Bounds on LiHe₂H⁶⁺ (line with spacings R, 2R/3 and R, R = 1.25 bohr) carried over from other molecules

Two electrons move in the continuum around fixed nuclei: He(1), Li, He(2) and H lie on a line in that order, with spacings R, 2R/3 and R, where R = 1.25. In atomic units Ĥ = h₁ + h₂ + 1/r₁₂, with h = −∇²/2 − 2/r_He(1) − 3/r_Li − 2/r_He(2) − 1/r_H. Energies omit the nuclear repulsion, 6/0.8333 + 2/1.25 + 6/1.25 + 3/2.0833 + 4/2.0833 + 2/3.3333 ≈ 17.560. The point group is C∞v, of whose rotations about the z axis only multiples of 45° are used to sort the states. How well do certified results for other charges and sizes bound the energy E of its lowest singlet and triplet, with no new integral?

Bounds are rounded outwards (lower ones down, upper ones up), with L/κ and its weighted sum rounded down and the cost of missing charge up. Percentages come from the printed numbers.

Let another molecule have the certified lower bound L, and fit on some of these centres when enlarged κ times. Scaling gives κT − ΣZ/r + 1/r₁₂ ≥ L/κ with its charges Z, where T is the kinetic energy. From a library of solved molecules of comparable charge and size, a linear program picks some, with weights w that use no more repulsion than Ĥ has (Σw ≤ 1), and leave a share t = 1 − Σwκ ≥ 0 of T. If charges totalling z are missing once w is rounded down, they and tT are bounded like a hydrogenic atom, which costs z²/t for singlets and 5z²/(8t) for triplets. Then E is at least Σ wL/κ less that cost. Each row names a molecule, its charges and the centres that it is put on, and κ is the first two centres' distance here over that in the molecule (rounded up if irrational).

singlets of diatomics | L | κ | Z at He(1) | Z at Li | Z at He(2) | Z at H | L/κ | w
Li₂⁴⁺ (3, 3) on Li, He(2) | −13.512 | 0.833333/1.25 ≈ 2/3 | 0 | 3 | 3 | 0 | −20.268 | 1/3
Li₂⁴⁺ (3, 3) on Li, H | −10.670 | 2.083333/3 ≈ 25/36 | 0 | 3 | 0 | 3 | −15.365 | 0.2
B₂⁸⁺ (5, 5) on He(1), Li | −34.558 | 1.25/1 = 1.25 | 5 | 5 | 0 | 0 | −27.647 | 0.2
C₂¹⁰⁺ (6, 6) on He(1), He(2) | −44.857 | 2.083333/1.25 ≈ 5/3 | 6 | 0 | 6 | 0 | −26.915 | 1/6
C₂¹⁰⁺ (6, 6) on Li, H | −44.857 | 2.083333/1.25 ≈ 5/3 | 0 | 6 | 0 | 6 | −26.915 | 1/15
weighted sum |  | 1 | 2 | 3 | 2 | 1 | −21.6386 | 29/30

No charge is missing, so E ≥ −21.6386.

singlets of up to three centres | L | κ | Z at He(1) | Z at Li | Z at He(2) | Z at H | L/κ | w
He₃⁴⁺ (2, 2, 2) on He(2), Li, He(1) | −8.655 | 0.833333/1.25 ≈ 2/3 | 2 | 2 | 2 | 0 | −12.983 | 4/11
Li₂He⁶⁺ (2, 3, 3) on He(2), Li, He(1) | −15.638 | 0.833333/1 ≈ 5/6 | 3 | 3 | 2 | 0 | −18.766 | 2/33
Li₂He⁶⁺ (3, 2, 3) on Li, He(2), H | −14.731 | 0.833333/1 ≈ 5/6 | 0 | 3 | 2 | 3 | −17.678 | 1/33
Li₃⁷⁺ (3, 3, 3) on He(2), Li, He(1) | −20.675 | 0.833333/0.8 ≈ 25/24 | 3 | 3 | 3 | 0 | −19.848 | 4/11
B₂⁸⁺ (5, 5) on Li, H | −32.327 | 2.083333/1.25 ≈ 5/3 | 0 | 5 | 0 | 5 | −19.397 | 2/11
weighted sum |  | 1 | 2 | 3 | 2 | 1 | −17.1384 | 1

No charge is missing, so E ≥ −17.1384.

singlets of up to four centres | L | κ | Z at He(1) | Z at Li | Z at He(2) | Z at H | L/κ | w
LiHe₂⁵⁺ (2, 3, 2) on He(2), Li, He(1) | −14.135 | 0.833333/1 ≈ 5/6 | 2 | 3 | 2 | 0 | −16.962 | 0.25
Li₃⁷⁺ (3, 3, 3) on He(2), Li, He(1) | −20.675 | 0.833333/0.8 ≈ 25/24 | 3 | 3 | 3 | 0 | −19.848 | 0.25
LiHeH₂⁵⁺ (1, 3, 2, 1) on He(1), Li, He(2), H | −15.029 | 1.25/1.25 = 1 | 1 | 3 | 2 | 1 | −15.029 | 0.125
LiHeH₂⁵⁺ (2, 1, 3, 1) on H, He(2), Li, He(1) | −13.254 | 1.25/1.25 = 1 | 1 | 3 | 1 | 2 | −13.254 | 0.25
Li₃He⁹⁺ (3, 3, 2, 3) on He(1), Li, He(2), H | −23.283 | 1.25/1 = 1.25 | 3 | 3 | 2 | 3 | −18.627 | 0.125
weighted sum |  | 1 | 2 | 3 | 2 | 1 | −16.7230 | 1

No charge is missing, so E ≥ −16.7230. From above, the library's best singlet trial function for this shape, that of LiHeH₂⁵⁺ (1, 3, 2, 1) on He(1), Li, He(2), H, with κ = 1, has T ≤ 7.704, 1/r₁₂ ≤ 1.565 and Σ1/r ≥ 1.421 at He(1), 5.179 at Li, 3.121 at He(2) and 1.092 at H, so E ≤ 7.704 + (1.565 − 2·1.421 − 3·5.179 − 2·3.121 − 1.092) ≤ −16.444.

triplets of diatomics | L | κ | Z at He(1) | Z at Li | Z at He(2) | Z at H | L/κ | w
Li₂⁴⁺ (3, 3) on He(1), He(2) | −10.670 | 2.083333/3 ≈ 25/36 | 3 | 0 | 3 | 0 | −15.365 | 1/17
BeLi⁵⁺ (4, 3) on Li, He(1) | −17.246 | 1.25/1.25 = 1 | 3 | 4 | 0 | 0 | −17.246 | 0.24
BeLi⁵⁺ (4, 3) on Li, H | −14.909 | 2.083333/2.5 ≈ 5/6 | 0 | 4 | 0 | 3 | −17.891 | 1/3
BeLi⁵⁺ (4, 3) on He(2), He(1) | −14.909 | 2.083333/2.5 ≈ 5/6 | 3 | 0 | 4 | 0 | −17.891 | 0.01
Be₂⁶⁺ (4, 4) on Li, He(2) | −24.146 | 0.833333/0.8 ≈ 25/24 | 0 | 4 | 4 | 0 | −23.181 | 3/17
C₂¹⁰⁺ (6, 6) on He(1), He(2) | −43.352 | 2.083333/1.5 ≈ 25/18 | 6 | 0 | 6 | 0 | −31.214 | 3/17
weighted sum |  | 1693/1700 | 135/68 | 3824/1275 | 842/425 | 1 | −20.7846 | 203/204

With z = 1/68 + 1/1275 + 8/425 and t = 7/1700, E ≥ −20.7846 − 0.1788 = −20.9634.

triplets of up to three centres | L | κ | Z at He(1) | Z at Li | Z at He(2) | Z at H | L/κ | w
He₂H³⁺ (2, 1, 2) on Li, He(2), H | −6.375 | 0.833333/1.25 ≈ 2/3 | 0 | 2 | 1 | 2 | −9.563 | 0.033
He₃⁴⁺ (2, 2, 2) on He(2), Li, He(1) | −8.184 | 0.833333/1.25 ≈ 2/3 | 2 | 2 | 2 | 0 | −12.276 | 0.469
Li₃⁷⁺ (3, 3, 3) on He(2), Li, He(1) | −19.172 | 0.833333/0.8 ≈ 25/24 | 3 | 3 | 3 | 0 | −18.406 | 0.328
BeLiHe⁷⁺ (4, 2, 3) on Li, He(2), H | −20.070 | 0.833333/0.8 ≈ 25/24 | 0 | 4 | 2 | 3 | −19.268 | 0.021
B₂⁸⁺ (5, 5) on He(1), H | −29.508 | 3.333333/2 ≈ 5/3 | 5 | 0 | 0 | 5 | −17.705 | 0.015
NC¹¹⁺ (7, 6) on Li, H | −54.574 | 2.083333/1 ≈ 25/12 | 0 | 7 | 0 | 6 | −26.196 | 0.131
weighted sum |  | 0.996125 | 1.997 | 2.989 | 1.997 | 0.99 | −16.2121 | 0.997

With z = 0.003 + 0.011 + 0.003 + 0.01 and t = 0.003875, E ≥ −16.2121 − 0.1176 = −16.3297.

triplets of up to four centres | L | κ | Z at He(1) | Z at Li | Z at He(2) | Z at H | L/κ | w
LiHe₂⁵⁺ (2, 3, 2) on He(2), Li, He(1) | −12.278 | 0.833333/1 ≈ 5/6 | 2 | 3 | 2 | 0 | −14.734 | 0.4
LiH₃⁴⁺ (1, 3, 1, 1) on He(1), Li, He(2), H | −9.276 | 1.25/1.5 = 5/6 | 1 | 3 | 1 | 1 | −11.132 | 0.2
LiHe₃⁷⁺ (2, 3, 2, 2) on He(1), Li, He(2), H | −17.580 | 1.25/1 = 1.25 | 2 | 3 | 2 | 2 | −14.064 | 0.2
Li₃He⁹⁺ (3, 3, 3, 2) on He(1), Li, He(2), H | −23.637 | 1.25/1 = 1.25 | 3 | 3 | 3 | 2 | −18.910 | 0.2
weighted sum |  | 1 | 2 | 3 | 2 | 1 | −14.7148 | 1

No charge is missing, so E ≥ −14.7148. From above, the library's best triplet trial function for this shape, that of LiHeH₂⁵⁺ (1, 3, 2, 1) on He(1), Li, He(2), H, with κ = 1, has T ≤ 8.121, 1/r₁₂ ≤ 0.905 and Σ1/r ≥ 1.346 at He(1), 4.136 at Li, 3.384 at He(2) and 1.346 at H, so E ≤ 8.121 + (0.905 − 2·1.346 − 3·4.136 − 2·3.384 − 1.346) ≤ −14.188.

Solving this system directly shows the losses. In brackets is each bound's distance from the direct upper bound, relative to the ionization energy (the ion's ground energy, from a separate trial function, less this level's upper bound: −9.100 + 16.490 = 7.390 for ¹Σ⁺, −9.100 + 14.367 = 5.267 for ³Σ⁺):

spin | direct enclosure | direct, without electron repulsion | carried lower bounds | carried upper bound
singlet | [−16.4906456, −16.4905774] | −18.202 (23%) | −21.6386 (70%), −17.1384 (8.8%), −16.7230 (3.1%) | −16.444 (0.63%)
triplet | [−14.367791, −14.367179] | −15.264 (17%) | −20.9634 (125%), −16.3297 (37%), −14.7148 (6.6%) | −14.188 (3.4%)

The carried bounds alone put the triplet at least 1.7292 above the singlet.